Ising model on the pyrochlore lattice, with J₁, J₂, J₃, J₄, J₅ and h

The infinite pyrochlore lattice has sites (0,0,0), (1,1,0), (1,0,1), (0,1,1), repeated with periods (2,2,0), (2,0,2) and (0,2,2), with metric R² = x² + y² + z². Each site has a spin σ = ±1, and H = Σ J σᵢσⱼ − Σ h σᵢ, counting each pair once, with couplings labelled by symmetry class.

class | R² | example | pairs per site
1 | 2 | (0,0,0) to (1,1,0) | 3
2 | 6 | (0,0,0) to (2,−1,1) | 6
3 | 8 | (0,0,0) to (−2,2,0), no site at its midpoint | 3
4 | 10 | (0,0,0) to (−3,1,0) | 6
5 | 14 | (0,0,0) to (3,2,1) | 12

Bound the ground-state energy per site, E₀, for (J₁, J₂, J₃, J₄, J₅, h) = (−4, 2, 2, −2, 1, 35), (5, 1, −1, −1, 1, 4), (10, 5, 1, −3, 1, 33), (5, 1, 1, 1, −1, 21) and (6, 3, −2, 3, −3, 34).

With spatial averages M = ⟨σ⟩ and C = ⟨σᵢσⱼ⟩, the energy per site is E = 3J₁C₁ + 6J₂C₂ + 3J₃C₃ + 6J₄C₄ + 12J₅C₅ − hM. An inequality that holds in every state of a small cluster can be averaged over all the cluster's symmetry images. That makes it a linear constraint on these moments in any configuration, periodic or not. Below, a, b, c, … are the values on a cluster's sites, in order, and brackets give the classes of their pairs. Each step adds a constraint that the last optimum violates, and minimizes E again. The steps were picked from a wider search, with the final certificate known.

For (−4, 2, 2, −2, 1, 35), E = −35M − 12C₁ + 12C₂ + 6C₃ − 12C₄ + 12C₅. Term by term, E ≥ −89 at the moments (M, C₁, C₂, C₃, C₄, C₅) = (1, 1, −1, −1, 1, −1).
On the pair a (0,0,0), b (3,2,1) [in class 5], L₁ = ⟨(1−a)(1−b)⟩ = 1 − 2M + C₅ ≥ 0. It was −2 at the last optimum; now linear programming gives E ≥ −65 at (1, 1, −1, −1, 1, 1).
On (0,0,0), (−2,2,0) [in class 3], L₂ = ⟨(1−a)(1−b)⟩ = 1 − 2M + C₃ ≥ 0. It was −2; now E ≥ −54 at (0, 1, −1, −1, 1, −1).
On the triangle a (3,−1,0), b (0,0,0), c (1,0,1) [bc in class 1; ac in 2; ab in 4], ⟨(a−b+c)²⟩ = 3 − 2C₁ + 2C₂ − 2C₄ ≥ 1, as the sum is odd, so L₃ = 1 − C₁ + C₂ − C₄ ≥ 0. It was −2; now E ≥ −30 at (0, 1, −1, −1, −1, −1).
On (−1,−1,0), (0,0,0), (1,0,1) [ab, bc in 1; ac in 2], (a−b+c)² ≥ 1 gives L₄ = 1 − 2C₁ + C₂ ≥ 0. It was −2, but (0, 1, 1, −1, 1, −1) still reaches −30.
On (3,−1,0), (0,0,0), (1,1,0) [bc in 1; ac in 3; ab in 4], (a−b+c)² ≥ 1 gives L₅ = 1 − C₁ + C₃ − C₄ ≥ 0. It was −2, but (0, 0, −1, −1, 0, −1) still reaches −30.
On (2,2,0), (1,0,1), (3,1,2) [all pairs in class 2], (a+b+c)² ≥ 1 gives L₆ = 1 + 3C₂ ≥ 0. It was −2; now E ≥ −89/3 at (1/3, 1/3, −1/3, −1/3, 1/3, −1/3).
On the tetrahedron a (0,0,0), b (2,3,1), c (3,1,2), d (1,2,3) [bc, bd, cd in 2; ab, ac, ad in 5], ⟨(a+b+c+d−1)²⟩ = 5 − 8M + 6C₂ + 6C₅ ≥ 1, so L₇ = 2 − 4M + 3C₂ + 3C₅ ≥ 0. It was −4/3; now E ≥ −59/2 at (1/2, 1/2, 0, 0, 1/2, 0).
The certificate is E + 59/2 = (93/8)L₁ + (45/8)L₂ + (93/8)L₃ + (3/8)L₅ + (1/8)L₇, in which no term is negative. From above, a search of periodic cells suggests σ = −1 only at (0,0,0), (1,1,0), (1,0,1), (0,1,1), with periods (4,0,0), (0,4,0), (0,0,4) (16-site cell). Per cell 12 of 48, 48 of 96, 24 of 48, 24 of 96 and 96 of 192 pairs are antiparallel, which matches the optimum, so E₀ = −59/2.
Relative to the ordering energy (a uniformly random configuration’s energy minus this one’s), 59/2, the gap went 202%, 120%, 83%, 1.7%, 1.7%, 1.7%, 0.56%, 0, and dropping one constraint reopens it to 53% (L₁), 25% (L₂), 25% (L₃), 1.7% (L₅) or 0.56% (L₇). The simpler choice of σ = +1 everywhere has moments (1, 1, 1, 1, 1, 1), so the certificate's nonzero term is L₇ = 4, and it lies (1/8)·4 = 1/2 above the lower bound.

For (5, 1, −1, −1, 1, 4), E = −4M + 15C₁ + 6C₂ − 3C₃ − 6C₄ + 12C₅. With L₁ to L₇, E ≥ −36 at (−1/2, −1, −1/3, 1, 1, −1).
On (0,0,0), (1,1,0), (1,0,1) [all pairs in class 1], (a+b+c)² ≥ 1 gives L₈ = 1 + 3C₁ ≥ 0. It was −2; now E ≥ −26 at (−1/2, −1/3, −1/3, 1, 1, −1).
On (3,1,−2), (0,0,0), (2,3,1) [all pairs in class 5], (a+b+c)² ≥ 1 gives L₉ = 1 + 3C₅ ≥ 0. It was −2; now E ≥ −20 at (0, −1/3, −1/3, 1, 1, −1/3).
On (0,2,−2), (0,0,0), (−3,1,0) [ab in 3; bc in 4; ac in 5], (a−b+c)² ≥ 1 gives L₁₀ = 1 − C₃ − C₄ + C₅ ≥ 0. It was −4/3; now E ≥ −16 at (0, −1/3, −1/3, −1/3, 1, −1/3).
On (0,0,0), (−1,3,0), (−3,0,1) [ab, ac in 4; bc in 5], (b+c−a)² ≥ 1 gives L₁₁ = 1 − 2C₄ + C₅ ≥ 0. It was −4/3; now E ≥ −14 at (0, −1/3, −1/3, 1/3, 1/3, −1/3).
On a (4,0,0), b (1,1,0), c (2,2,0), d (1,0,1), e (2,0,2) [bc, bd, de in 1; be, cd in 2; ac, ae, ce in 3; ab, ad in 4], ⟨(b+c+d+e−a)²⟩ = 5 + 6C₁ + 4C₂ − 2C₃ − 4C₄ ≥ 1, so L₁₂ = 2 + 3C₁ + 2C₂ − C₃ − 2C₄ ≥ 0. It was −2/3; now E ≥ −13 at (1/4, −1/3, 0, 1/3, 1/3, −1/3).
On the regular tetrahedron a (0,0,0), b (1,1,0), c (1,0,1), d (0,1,1) [all pairs in class 1], ⟨(a+b+c+d−1)²⟩ = 5 − 8M + 12C₁ ≥ 1, so L₁₃ = 1 − 2M + 3C₁ ≥ 0. It was −1/2; now E ≥ −12 at (1/7, −5/21, −1/7, 1/3, 1/3, −1/3).
The certificate is E + 12 = 4L₉ + 3L₁₂ + 2L₁₃. Take σ = −1 only where z ≡ 0 mod 2 (4-site cell). Per cell 8 of 12, 16 of 24, 0 of 12, 16 of 24 and 32 of 48 pairs are antiparallel, and the moments are (0, −1/3, −1/3, 1, −1/3, −1/3), so E₀ = −12.
Relative to the ordering energy, 12, the gap went 200%, 117%, 67%, 33%, 17%, 8.3%, 0, and dropping one constraint reopens it to 42% (L₉), 17% (L₁₂) or 8.3% (L₁₃).

For (10, 5, 1, −3, 1, 33), E = −33M + 30C₁ + 30C₂ + 3C₃ − 18C₄ + 12C₅. With L₁ to L₁₃, E ≥ −69/2 at (1/2, 0, −1/3, 0, 2/3, 1/3).
On the tetrahedron a (2,1,−1), b (−1,−1,0), c (0,0,0), d (1,0,1) [bc, cd in 1; ac, ad, bd in 2; ab in 5], ⟨(a+b+c+d−1)²⟩ = 5 − 8M + 4C₁ + 6C₂ + 2C₅ ≥ 1, so L₁₄ = 2 − 4M + 2C₁ + 3C₂ + C₅ ≥ 0. It was −2/3; now E ≥ −33 at (0, −1/3, −1/3, −1, 1/3, −1/3).
On the regular hexagon a (1,1,0), b (2,2,0), c (1,0,1), d (3,2,1), e (2,0,2), f (3,1,2), add these lines, whose means follow the arrows:
  −(a + b + c + d + e + f) → −6M
  ab + ac + bd + ce + df + ef → 6C₁
  ad + ae + bc + bf + cf + de → 6C₂
  af + be + cd → 3C₃
Over 2⁶ states the least sum is −3, so L₁₅ = 1 − 2M + 2C₁ + 2C₂ + C₃ ≥ 0. It was −4/3; now E ≥ −885/32 at (19/32, 1/16, −1/8, 5/16, 13/16, 5/8).
On (0,0,0), (1,1,0) [in class 1], L₁₆ = ⟨(1−a)(1−b)⟩ = 1 − 2M + C₁ ≥ 0. It was −1/8; now E ≥ −387/14 at (1/2, 0, −1/7, 2/7, 5/7, 3/7).
On a (4,0,0), b (1,1,0), c (2,2,0), d (1,0,1), e (4,1,1) [ae, bc, bd in 1; cd, ce in 2; ac in 3; ab, ad, be, de in 4], ⟨(b+c+d−a−e)²⟩ = 5 + 6C₁ − 2C₃ − 8C₄ ≥ 1, so L₁₇ = 2 + 3C₁ − C₃ − 4C₄ ≥ 0. It was −8/7; now E ≥ −26 at (1/3, 1/9, −1/3, 1/9, 5/9, 1/9).
The certificate is E + 26 = (1/2)L₆ + (15/4)L₇ + (3/4)L₁₄ + (15/2)L₁₅ + (9/2)L₁₇. Take σ = −1 only where z ≡ 0 mod 3 (12-site cell). Per cell 16 of 36, 48 of 72, 16 of 36, 16 of 72 and 64 of 144 pairs are antiparallel, which matches the optimum, so E₀ = −26.
Relative to the ordering energy, 26, the gap went 33%, 27%, 6.4%, 6.3%, 0, and dropping one constraint reopens it to 0.84% (L₆), 4.8% (L₇), 1.9% (L₁₄), 27% (L₁₅) or 6.3% (L₁₇). The simpler choice of σ = −1 only where z ≡ 0 mod 2 (4-site cell) has moments (0, −1/3, −1/3, 1, −1/3, −1/3), so the certificate's nonzero terms are L₁₅ = 2/3 and L₁₇ = 4/3, and it lies (15/2)·(2/3) + (9/2)·(4/3) = 11 above the lower bound.

For (5, 1, 1, 1, −1, 21), E = −21M + 15C₁ + 6C₂ + 3C₃ + 6C₄ − 12C₅. With L₁ to L₁₇, E ≥ −57/2 at (1/2, 0, −1/3, 2/3, −1, 1).
On (0,0,0), (1,1,0), (3,−2,1) [ab in 1; ac, bc in 5], (a+b−c)² ≥ 1 gives L₁₈ = 1 + C₁ − 2C₅ ≥ 0. It was −1; now E ≥ −117/5 at (3/5, 1/5, −1/5, 1/5, −1, 3/5).
On (0,0,0), (−3,1,0) [in class 4], L₁₉ = ⟨(1−a)(1−b)⟩ = 1 − 2M + C₄ ≥ 0. It was −6/5; now E ≥ −33/2 at (1/2, 0, −1/6, 1/3, 0, 1/2).
On a (1,1,0), b (2,2,0), c (1,0,1), d (3,2,1), e (2,0,2), f (3,1,2), g (0,3,3), add:
  2g − (a + b + c + d + e + f) → −4M
  ab + ac + bd + ce + df + ef → 6C₁
  ad + ae + bc + bf + cf + de → 6C₂
  af + be + cd → 3C₃
  −2(ag + bg + cg + dg + eg + fg) → −12C₅
Over 2⁷ states the least sum is −5, so L₂₀ = 5 − 4M + 6C₁ + 6C₂ + 3C₃ − 12C₅ ≥ 0. It was −3; now E ≥ −14 at (0, −1/3, −1/3, 1/3, −1, 1/6).
On the tetrahedron a (0,0,0), b (−3,1,0), c (−3,0,1), d (0,1,1) [ad, bc in 1; ab, ac, bd, cd in 4], ⟨(a+b+c+d−1)²⟩ = 5 − 8M + 4C₁ + 8C₄ ≥ 1, so L₂₁ = 1 − 2M + C₁ + 2C₄ ≥ 0. It was −4/3; now E ≥ −27/2 at (1/2, 0, −1/7, 1, 0, 3/7).
The certificate is E + 27/2 = (23/8)L₁₃ + (21/4)L₁₉ + L₂₀ + (3/8)L₂₁. Take σ = −1 only at (0,0,0), (2,3,1), (3,1,2), (1,2,3), with periods (4,0,0), (0,4,0), (0,0,4) (16-site cell). Per cell 24 of 48, 24 of 96, 24 of 48, 48 of 96 and 48 of 192 pairs are antiparallel, and the moments are (1/2, 0, 1/2, 0, 0, 1/2), so E₀ = −27/2.
Relative to the ordering energy, 27/2, the gap went 111%, 73%, 22%, 3.7%, 0, and dropping one constraint reopens it to 1.2% (L₁₃), 22% (L₂₀) or 3.7% (L₂₁). Dropping just L₁₉ costs nothing. The simpler choice of σ = −1 only where 2x + y ≡ 0, 1 mod 4 (8-site cell) has moments (0, −1/3, 1/3, −1/3, −1/3, 1/3), so the certificate's nonzero term is L₁₉ = 2/3, and it lies (21/4)·(2/3) = 7/2 above the lower bound.

For (6, 3, −2, 3, −3, 34), E = −34M + 18C₁ + 18C₂ − 6C₃ + 18C₄ − 36C₅. With L₁ to L₂₁, E ≥ −44 at (2/7, 3/7, −1/7, 1, −3/7, 5/7).
On the sites of L₁₀, (b+c−a)² ≥ 1 gives L₂₂ = 1 − C₃ + C₄ − C₅ ≥ 0. It was −8/7; now E ≥ −3974/109 at (77/109, 45/109, −19/109, 97/109, 45/109, 57/109).
On the sites of L₇, ⟨(b+c+d−a−1)²⟩ = 5 − 4M + 6C₂ − 6C₅ ≥ 1, so L₂₃ = 2 − 2M + 3C₂ − 3C₅ ≥ 0. It was −164/109; now E ≥ −103/3 at (1/2, 0, 1/9, 5/9, 0, 4/9).
On a (0,−1,−1), b (0,0,0), c (−2,2,0), d (1,0,1) [ab, bd in 1; ad in 2; bc in 3; ac, cd in 5], ⟨(a+b−c+d−1)²⟩ = 5 − 4M + 4C₁ + 2C₂ − 2C₃ − 4C₅ ≥ 1, so L₂₄ = 2 − 2M + 2C₁ + C₂ − C₃ − 2C₅ ≥ 0. It was −1/3; now E ≥ −1094/33 at (5/11, 1/11, 1/9, 43/99, −1/11, 47/99).
On a (3,1,−2), b (0,3,−1), c (0,0,0), d (1,0,1), e (3,2,1), add:
  cd → C₁
  −de → −C₃
  ae + bc → 2C₄
  bd − (ab + ac + ad + be + ce) → −4C₅
Over 2⁵ states the least sum is −2, so L₂₅ = 2 + C₁ − C₃ + 2C₄ − 4C₅ ≥ 0. It was −14/33; now E ≥ −2396/75 at (12/25, 1/25, 11/225, 17/45, −1/25, 89/225).
On a (3,0,−1), b (4,0,0), c (1,1,0), d (2,2,0), e (2,−1,1), f (1,0,1), g (4,1,1), k (3,1,2), add:
  −3(a + b + c + d + e + f + g + k) → −24M
  ab + bg + cd + cf + ef + gk → 6C₁
  ac + ad + ae + ag + be + bk + ce + df + dg + dk + ek + fk → 12C₂
  af + bd + ck + eg → 4C₃
  ak + bc + bf + cg + de + fg → 6C₄
Over 2⁸ states the least sum is −8, so L₂₆ = 4 − 12M + 3C₁ + 6C₂ + 2C₃ + 3C₄ ≥ 0. It was −32/45; now E ≥ −6964/225 at (124/225, 91/675, 43/225, 17/45, 23/225, 331/675).
On a (1,1,0), b (2,2,0), c (1,0,1), d (0,1,1), e (3,2,1), f (3,1,2), g (0,2,2), k (1,3,2), l (2,1,3), add:
  −4(a + b + c + d + e + f + g + k + l) → −36M
  ab + ac + ad + be + cd + dg + ef + fl + gk → 9C₁
  ae + ag + bc + bd + bf + bk + cf + cg + cl + dk + ek + el + gl + kl → 14C₂
  af + ak + bg + ce + dl + fk → 6C₃
  al + bl + ck + de + df + eg + fg → 7C₄
Over 2⁹ states the least sum is −12, so L₂₇ = 12 − 36M + 9C₁ + 14C₂ + 6C₃ + 7C₄ ≥ 0. It was −218/225; now E ≥ −2329/76 at (71/152, 5/38, 1/76, 23/38, −1/38, 7/19).
The certificate is E + 2329/76 = (93/76)L₂₂ + (131/76)L₂₃ + (225/76)L₂₄ + (225/38)L₂₅ + (33/152)L₂₆ + (93/152)L₂₇. Take σ = −1 only at (0,0,0), (1,1,0), (3,2,1), (−2,3,1), (−2,0,2), (3,1,2), (1,2,3), (0,3,3), with periods (0,4,0), (4,0,4), (4,0,−4) (32-site cell). Per cell 40 of 96, 80 of 192, 32 of 96, 80 of 192 and 96 of 384 pairs are antiparallel, and the moments are (1/2, 1/6, 1/6, 1/3, 1/6, 1/2), so −2329/76 ≤ E₀ ≤ −28. The gap, (93/76)·(1/3) + (225/76)·(1/6) + (225/38)·(1/6) + (33/152)·(2/3) + (93/152)·1 = 201/76, comes from L₂₂ = 1/3, L₂₄ = 1/6, L₂₅ = 1/6, L₂₆ = 2/3 and L₂₇ = 1. The search did not close it.
Relative to the ordering energy, 28, the gap went 57%, 30%, 23%, 18%, 14%, 11%, 9.4%, and dropping one constraint widens it to 9.7% (L₂₂), 16% (L₂₃), 14% (L₂₄), 18% (L₂₅), 9.8% (L₂₆) or 11% (L₂₇). The simpler choice of σ = −1 only where 3x + z ≡ 1, 3 mod 8 (16-site cell) has moments (1/2, 1/6, 0, 2/3, 1/6, 1/3), so the certificate's nonzero terms are L₂₂ = 1/6, L₂₅ = 1/2, L₂₆ = 1/3 and L₂₇ = 2/3, and it lies (93/76)·(1/6) + (225/38)·(1/2) + (33/152)·(1/3) + (93/152)·(2/3) = 277/76 above the lower bound.

The searches whose results were kept took 3 s.